Landau levels with both Rashba and Dresselhaus coupling

An electron in the continuum plane has H = ½π² + 0.6(σ_xπ_y − σ_yπ_x) + 0.8(σ_xπ_x − σ_yπ_y), with π = p + 0.25(−y, x) for a field B = 0.5, Pauli matrices σ and ħ = m = e = 1. With n the Landau index, the parity (−1)ⁿσ_z is conserved. Enclose E, the lowest Landau level of parity +1.

Bounds, including intermediate ones, are rounded outwards (lower ones down, upper ones up). Relative gaps and percentages come from the printed numbers.

The state (n, σ_z) has energy ½(n + ½). The Rashba term joins (n, ↑) to (n + 1, ↓), with the squared element 2·0.5·0.6²(n + 1) = 0.36(n + 1). The Dresselhaus term joins (n, ↓) to (n + 1, ↑), with 0.64(n + 1). The sector is a chain with energies aᵢ and bonds bᵢ from i to i + 1:
i | n, spin | aᵢ | bᵢ²
0 | 0, ↑ | 0.25 | 0.36
1 | 1, ↓ | 0.75 | 1.28
2 | 2, ↑ | 1.25 | 1.08
3 | 3, ↓ | 1.75 | 2.56
4 | 4, ↑ | 2.25 | 1.8
5 | 5, ↓ | 2.75 | 3.84
6 | 6, ↑ | 3.25 | 2.52
7 | 7, ↓ | 3.75 | 5.12
8 | 8, ↑ | 4.25 | 3.24
9 | 9, ↓ | 4.75 | 6.4
10 | 10, ↑ | 5.25 | 3.96
11 | 11, ↓ | 5.75 | 7.68
12 | 12, ↑ | 6.25 | 4.68
13 | 13, ↓ | 6.75 | 8.96

Completing the square on the lowering operator leaves 0.25 − 0.72 = −0.47 for ↑ and 0.25 − 1.28 = −1.03 for ↓, so H ≥ −1.03.

Cutting the chain gives upper bounds. For lower bounds, Cauchy–Schwarz trades each bond b of the tail for shifts −w and −b²/w of its two sites. If the tail then stays above ε, there are at most as many levels below ε as negative pivots dᵢ = aᵢ − ε − bᵢ²/dᵢ₊₁.

Keep 6 sites, with w alternating between 1.3 and 0.82 from b₅ on. Site 6 becomes 3.25 − 0.82 − 3.84/1.3 ≥ −0.524, and site 7 becomes 3.75 − 1.3 − 2.52/0.82 ≥ −0.624. Every two sites these rise by 0.015 and 0.12. At ε = −0.732:
  d₅ = 3.482 − 1.3 ≈ 2.182
  d₄ = 2.982 − 1.8/2.182 ≈ 2.157069
  d₃ = 2.482 − 2.56/2.157069 ≈ 1.295204
  d₂ = 1.982 − 1.08/1.295204 ≈ 1.148155
  d₁ = 1.482 − 1.28/1.148155 ≈ 0.36717
  d₀ = 0.982 − 0.36/0.36717 ≈ 0.0015
With no negative pivots, E ≥ −0.732. The plain cut at ε = −0.705 has
  d₅ = 3.455
  d₄ = 2.955 − 1.8/3.455 ≈ 2.43402
  d₃ = 2.455 − 2.56/2.43402 ≈ 1.40324
  d₂ = 1.955 − 1.08/1.40324 ≈ 1.18535
  d₁ = 1.455 − 1.28/1.18535 ≈ 0.37515
  d₀ = 0.955 − 0.36/0.37515 ≈ −0.0046
With one negative pivot, E ≤ −0.705.

Keep 12 sites, with w alternating between 1.3 and 0.76 from b₁₁ on. Site 12 becomes 6.25 − 0.76 − 7.68/1.3 ≥ −0.4176924, and site 13 becomes 6.75 − 1.3 − 4.68/0.76 ≥ −0.7078948. Every two sites these rise by 0.015 and 0.053. At ε = −0.7282118:
  d₁₁ = 6.4782118 − 1.3 ≈ 5.1782118
  d₁₀ = 5.9782118 − 3.96/5.1782118 ≈ 5.213469037
  d₉ = 5.4782118 − 6.4/5.213469037 ≈ 4.250622271
  d₈ = 4.9782118 − 3.24/4.250622271 ≈ 4.2159704637
  d₇ = 4.4782118 − 5.12/4.2159704637 ≈ 3.2637820396
  d₆ = 3.9782118 − 2.52/3.2637820396 ≈ 3.2061014172
  d₅ = 3.4782118 − 3.84/3.2061014172 ≈ 2.2804954772
  d₄ = 2.9782118 − 1.8/2.2804954772 ≈ 2.1889096426
  d₃ = 2.4782118 − 2.56/2.1889096426 ≈ 1.3086797416
  d₂ = 1.9782118 − 1.08/1.3086797416 ≈ 1.1529525974
  d₁ = 1.4782118 − 1.28/1.1529525974 ≈ 0.368018716
  d₀ = 0.9782118 − 0.36/0.368018716 ≈ 0.00000068
With no negative pivots, E ≥ −0.7282118. The plain cut at ε = −0.7282065 has
  d₁₁ = 6.4782065
  d₁₀ = 5.9782065 − 3.96/6.48 ≈ 5.367
  d₉ = 5.4782065 − 6.4/5.367 ≈ 4.2857
  d₈ = 4.9782065 − 3.24/4.2857 ≈ 4.2222
  d₇ = 4.4782065 − 5.12/4.2222 ≈ 3.26557
  d₆ = 3.9782065 − 2.52/3.26557 ≈ 3.206519
  d₅ = 3.4782065 − 3.84/3.206519 ≈ 2.28064615
  d₄ = 2.9782065 − 1.8/2.28064615 ≈ 2.18895649
  d₃ = 2.4782065 − 2.56/2.18895649 ≈ 1.308699472
  d₂ = 1.9782065 − 1.08/1.308699472 ≈ 1.152959739
  d₁ = 1.4782065 − 1.28/1.152959739 ≈ 0.368020293
  d₀ = 0.9782065 − 0.36/0.368020293 ≈ −0.00000043
With one negative pivot, E ≤ −0.7282065.

In exact arithmetic, with gaps relative to the cyclotron energy 0.5:
sites | first w | lower | upper | relative gap | seconds
1 | 1.2 | −1.0 | 0.3 | 2.6 | 0.02
2 | 1.3 | −0.88 | −0.14 | 1.5 | 0.03
3 | 0.89 | −0.77 | −0.48 | 0.58 | 0.03
4 | 1.3 | −0.76 | −0.59 | 0.34 | 0.03
5 | 0.85 | −0.735 | −0.677 | 0.12 | 0.03
6 | 1.3 | −0.732 | −0.705 | 0.054 | 0.04
8 | 1.3 | −0.7285 | −0.7259 | 0.0052 | 0.03
10 | 1.3 | −0.72823 | −0.72807 | 3.2e-4 | 0.03
12 | 1.3 | −0.7282118 | −0.7282065 | 1.1e-5 | 0.04
15 | 0.76 | −0.728211385 | −0.728211370 | 3.0e-8 | 0.04

The eigenstate's weights on sites 0 to 11 are about 0.10941, 0.29083, 0.28004, 0.17660, 0.09435, 0.03266, 0.01220, 0.00289, 8.3e-4, 1.5e-4, 3.5e-5 and 5.0e-6 (uncertified). They give ⟨σ_z⟩ ≈ −0.006. Second-order perturbation theory from site 0 gives 0.25 − 0.36/0.5 ≈ −0.470, which is above the best upper bound by 52% of 0.5.

The first three levels of each parity:
parity | level | lower | upper
+1 | 1 | −0.72822 | −0.72821
+1 | 2 | −0.21351 | −0.21350
+1 | 3 | 0.28175 | 0.28176
−1 | 1 | −0.73902 | −0.73901
−1 | 2 | −0.26626 | −0.26625
−1 | 3 | 0.23172 | 0.23173
The ground level has parity −1, and the first gap lies between 0.01079 and 0.01081.